Periodic minorants for the fluxonium potential φ² − 2 cos φ + 0.2 cos 2φ

A Josephson junction shunted by an inductor, at zero flux, has H = 4n² + V in units of its charging energy, with V = φ² − 2 cos φ + 0.2 cos 2φ. Here n = −i d/dφ, and φ runs over the whole line. Bound the two lowest levels, E₀ and E₁.

Bounds, including those on π² and E₁ − E₀, are rounded outwards (lower ones down, upper ones up). Gaps come from the printed numbers.

Replacing the cosines by −2.2 leaves an oscillator of frequency 4, so E₀ ≥ −0.20 and E₁ ≥ 3.80. To do better, take a whole number M, put z = cos(φ/M), and keep the first J of the positive terms in φ² = M²[2(1 − z) + (1/3)(1 − z)² + (4/45)(1 − z)³ + …], for |φ| ≤ πM. Neumann cuts at ±πM only lower the levels, so in each parity the lesser of the inner level and the least V outside is a lower bound. With M = 2, V > 37 outside, as π² > 9.8, and J = 1 gives V ≥ 1.6z⁴ − 5.6z² − 8z + 10.2 inside. The inner problem's lowest even and odd states ψ have the sign of a factor G, so μₜ = ∫zᵗGψ dφ are moments of a positive measure (Handy and Bessis). Write (H − E)Gh(z) = GR, with primes for d/dz. Then ∫GRψ dφ = 0 is their recursion.
For E₀, with G = 1 and μ₀ = 1:
  R = (z² − 1)h″ + zh′ + (1.6z⁴ − 5.6z² − 8z + 10.2 − E)h
  1.6μₜ₊₄ − 5.6μₜ₊₂ − 8μₜ₊₁ + [0.2(5t² + 51) − E]μₜ − t(t − 1)μₜ₋₂ = 0
  μ₄ = −6.375 + 0.625E + 5μ₁ + 3.5μ₂
  μ₅ = −7μ₁ + 0.625Eμ₁ + 5μ₂ + 3.5μ₃
  μ₆ = (−337 + 35E + 280μ₁ + 54μ₂ + 10Eμ₂ + 80μ₃)/16
At E = 0.66,
  h = z⁴ + 1.1z² + 0.26z + 0.25
  h′ = 4z³ + 2.2z + 0.26
  h″ = 12z² + 2.2
  R = 1.6z⁸ − 3.84z⁶ − 7.584z⁵ + 19.78z⁴ − 10.256z³ − 0.586z² + 0.7404z + 0.185
R is positive for −1 < z < 1, with minimum 0.013 at z ≈ 0.681. As h > 0 too, the local energy E + R/h exceeds E, and E₀ > 0.66 (Barta).
For E₁, with G = sin(φ/4) and μ₀ = 1:
  R = (z² − 1)h″ + (2z + 1)h′ + (1.6z⁴ − 5.6z² − 8z + 10.45 − E)h
  1.6μₜ₊₄ − 5.6μₜ₊₂ − 8μₜ₊₁ + [0.05(20t² + 20t + 209) − E]μₜ + tμₜ₋₁ − t(t − 1)μₜ₋₂ = 0
  μ₄ = (−209 + 20E + 160μ₁ + 112μ₂)/32
  μ₅ = (−20 − 249μ₁ + 20Eμ₁ + 160μ₂ + 112μ₃)/32
  μ₆ = (−1383 + 140E + 1040μ₁ + 126μ₂ + 40Eμ₂ + 320μ₃)/64
At E = 5.3,
  h = z⁴ + z³ + 1.2z² + 0.84z + 0.43
  h′ = 4z³ + 3z² + 2.4z + 0.84
  h″ = 12z² + 6z + 2.4
  R = 1.6z⁸ + 1.6z⁷ − 3.68z⁶ − 12.256z⁵ + 11.118z⁴ + 6.846z³ − 4.748z² − 1.034z + 0.6545
R is positive for −1 < z < 1, with minimum 0.059 at z ≈ 0.439. Also h > 0, so E₁ > 5.3.

The table has the best bounds found for other M and J too, each with an exactly checked h. Diagonalization guides the choice of M, E and the highest moment, and the times leave out the lower orders run first. The gap is from E₀'s lower bound to its best upper bound, which is given below, relative to E₁ − E₀ ≈ 5.04.

M | J | highest moment in either parity | E₀ ≥ | E₁ ≥ | gap | seconds
2 | 1 | 12 | 0.708 | 5.56 | 0.0082 | 0.2
2 | 2 | 16 | 0.7442 | 5.748 | 9.9×10⁻⁴ | 0.3
3 | 1 | 20 | 0.731 | 5.688 | 0.0036 | 0.5
3 | 3 | 20 | 0.74907 | 5.7856 | 2.1×10⁻⁵ | 0.5
4 | 4 | 32 | 0.7491719 | 5.786704 | 6.3×10⁻⁷ | 1
5 | 8 | 32 | 0.74917483 | 5.7867239 | 5.2×10⁻⁸ | 2

For M = 3 and J = 3 the potential is 6.4z⁶ − 9.6z⁴ − 8.8z³ + 9z² − 20.4z + 21.6. Moments up to z⁸, z¹², z¹⁶ and z²⁰ give E₀ ≥ −0.06, 0.7451, 0.74860 and 0.74907.

From above, a Gaussian of variance v, and φ times it, have the energies
  1/v + v − 2 exp(−0.5v) + 0.2 exp(−2v)
  3/v + 3v − 2(1 − v) exp(−0.5v) + 0.2(1 − 4v) exp(−2v)

oscillator states of each parity | v | E₀ ≤ | E₁ ≤
1 | 0.7 | 0.769 | 5.875
4 | 0.7 | 0.74917560 | 5.786748
12 | 0.7 | 0.74917509 | 5.7867258
45 | 0.4 | 0.74917509 | 5.7867258

So the best bounds put the transition energy E₁ − E₀ in [5.03754881, 5.03755097].